Relaxation rate of a kinetically constrained spin chain

In equilibrium the sites of an infinite chain independently hold 0 or 1, with probabilities 2/5 and 3/5. Site i is redrawn at rate 1 in the surroundings 0·01, 0·11, 1·00 and at rate 2 in the surroundings 1·01, 1·11 (the dot is site i), and is frozen otherwise. Bound the generator's gap Δ.

All bounds are rounded outwards (lower ones down, upper ones up). The percentage width comes from the printed bounds.

Minus the generator is H = Σhᵢ, where hᵢ = g(1 − average over site i), and the rate g depends on the context, which is written with a dot for that site. A site with 11 on its right is always mobile, so that string can spread to free any site, and only constants are invariant.

On 2 free sites (in parentheses) between fixed ones, the nonzero blocks of H are
0(00,01)01 (and 3 more with this spectrum): [[3,−3], [−2,2]]/5, eigenvalues 0, 1
0(00,01,10,11)11: [[6,−3,−3,0], [−2,5,0,−3], [−2,0,8,−6], [0,−2,−4,6]]/5, characteristic polynomial x(x − 1)(5x² − 20x + 18), eigenvalues 0, 1, (10 − √10)/5, (10 + √10)/5
0(10,11)01 (and 2 more with this spectrum): [[6,−6], [−4,4]]/5, eigenvalues 0, 2
1(00,10,11)00: [[3,−3,0], [−2,5,−3], [0,−2,2]]/5, characteristic polynomial x(25x² − 50x + 19), eigenvalues 0, (5 − √6)/5, (5 + √6)/5
1(00,01,10,11)01: [[6,−3,−3,0], [−2,2,0,0], [−2,0,8,−6], [0,0,−4,4]]/5, characteristic polynomial x(25x³ − 100x² + 104x − 20), eigenvalues 0, 0.248, 1.34, 2.41
1(00,01,10,11)11: [[9,−3,−6,0], [−2,8,0,−6], [−4,0,10,−6], [0,−4,−4,8]]/5, characteristic polynomial x(x − 2)(5x² − 25x + 26), eigenvalues 0, (25 − √105)/10, 2, (25 + √105)/10

On 3 free sites, the slowest blocks of H are
0(000,001,010,011,100,101,110,111)01: [[3,−3,0,0,0,0,0,0], [−2,5,0,0,0,−3,0,0], [0,0,6,−6,0,0,0,0], [0,0,−4,7,0,0,0,−3], [0,0,0,0,6,−3,−3,0], [0,−2,0,0,−2,4,0,0], [0,0,0,0,−2,0,8,−6], [0,0,0,−2,0,0,−4,6]]/5, eigenvalues 0, 0.101, 0.429, 0.634, 1.26, …
1(000,010,011,100,110,111)00: [[3,0,0,−3,0,0], [0,3,−3,0,0,0], [0,−2,8,0,0,−6], [−2,0,0,5,−3,0], [0,0,0,−2,5,−3], [0,0,−4,0,−2,6]]/5, characteristic polynomial x(5x − 3)(x − 1)(125x³ − 550x² + 635x − 114), eigenvalues 0, 0.219, 3/5, 1, 1.64, …
1(000,001,010,011,100,101,110,111)01: [[6,−3,0,0,−3,0,0,0], [−2,8,0,0,0,−6,0,0], [0,0,6,−6,0,0,0,0], [0,0,−4,10,0,0,0,−6], [−2,0,0,0,8,−3,−3,0], [0,−4,0,0,−2,6,0,0], [0,0,0,0,−2,0,8,−6], [0,0,0,−4,0,0,−4,8]]/5, eigenvalues 0, 0.138, 0.793, 1.14, 1.62, …

Upper bounds. A test function Σₓe^(ikx)uₓ gives Δ ≤ f/S, its Dirichlet form over its variance, per site. Below, [w] is 1 where the string w occurs and 0 elsewhere. For u = [000000] at k = 0, f sums probability × rate × |change|² over one direction of each move that contributes: 00000(1→0)01 0.0014746 × 2/5 × 4; 00000(1→0)11 0.0022118 × 2/5 × 1; 10000(1→0)01 0.0022118 × 2/5 × 1; 1(1→0)00000 288/78125 × 2/5 × 1. S is the Fourier sum of the covariances at all distances, and both come from unrounded values. The best few distinct bounds from each length of string, with k the best multiple of π/2 or π/3 for each u:
u | mean | covariance at distance 0, 1, … | k | S | f | Δ ≤
[0] | 2/5 | 6/25 | 0 | 6/25 | 792/3125 | 132/125
[00] | 4/25 | 84/625, 24/625 | 0 | 132/625 | 684/3125 | 57/55
[01] | 6/25 | 114/625, −36/625 | π | 186/625 | 828/3125 | 138/155
[000] | 8/125 | 936/15625, 336/15625, 96/15625 | 0 | 72/625 | 0.087552 | 19/25
[010] | 12/125 | 0.0868, −144/15625, 216/15625 | π | 2076/15625 | 1584/15625 | 132/173
[0000] | 16/625 | 0.0249, 0.00958, 0.00344, 0.000983 | 0 | 20688/390625 | 2736/78125 | 285/431
[00000] | 32/3125 | 0.0101, 0.00399, 0.00153, 0.000551, … | 0 | 220704/9765625 | 5472/390625 | 75/121
[000000] | 64/15625 | 0.00408, 0.00162, 0.000639, 0.000245, … | 0 | 0.009317 | 0.005603 | 0.602
Optimizing u on 2, 3, 7, 9 sites (2, 4, 64, 256 parameters, 0.4 s) gives Δ ≤ 0.875, 0.548, 0.376, 0.338 at k = π, π, 0, 0.

Lower bounds. Let εₘ be the least nonzero level of m consecutive terms with the worst fixed boundary. Terms more than 2 apart commute, so their products are ≥ 0, and ‖h‖ ≤ 2. Squaring the block and adding its translates, as Knabe did, then gives Δ ≥ (mεₘ − 2² × 2)/(m − 2), which no length below makes positive. More flexibly, a semidefinite program makes Σᵢⱼhᵢhⱼ/(m − |i − j|) − γΣhᵢ/m + Y⊗1 − 1⊗Y ≥ 0 on the block, where Y acts on the excited states of m − 1 terms, within each class of strings that they connect. Over all translates Y cancels and only distant products are missing, so H² ≥ γH and Δ ≥ γ.
m | largest matrix | εₘ ≥ | that boundary | unknowns in Y | γ | seconds
3 | 8 | 0.1008 | 0…01 | 28 | fails (≈ −0.51) | 0.03
4 | 16 | 0.0718 | 0…01 | 159 | fails (≈ −0.15) | 0.06
5 | 32 | 0.0718 | 0…10 | 721 | 0.0593 | 0.3
6 | 64 | 0.0718 | 0…00 | 3049 | 0.0595 | 6
7 | 128 | 0.0961 | 1…00 | – | not run | 0.05
8 | 256 | 0.0886 | 1…00 | – | not run | 0.2

What mattered at m = 5. Each version of that inequality is limited by a worst block state (uncertified), whose products at distance 0, 1, … add up to about the best γ, in units of its energy. With Y = 0 it has 2, 30, 25, 43, ≈0% of its energy on successive terms, whereas Y forces equal shares.
version | % of its energy in the leading contexts | products by distance | γ
Y = 0 | 0·01: 29, 1·00: 25, 1·01: 24, 1·11: 12, the rest: 10 | 1.356, −0.648, −1.069, 0.004, ≈0 | none
no products beyond distance 2 | 0·01: 51, 1·00: 18, 1·11: 17, 0·11: 10, the rest: 4 | 1.209, −0.188, −1.209 | none
full | 1·00: 96, 1·11: 3, 0·11: 1, the rest: <1 | 1.0259, −0.8480, −0.1559, 0.0364, 0.0010 | 0.0593

So 0.0595 ≤ Δ ≤ 0.338, a width of 82% of the upper bound.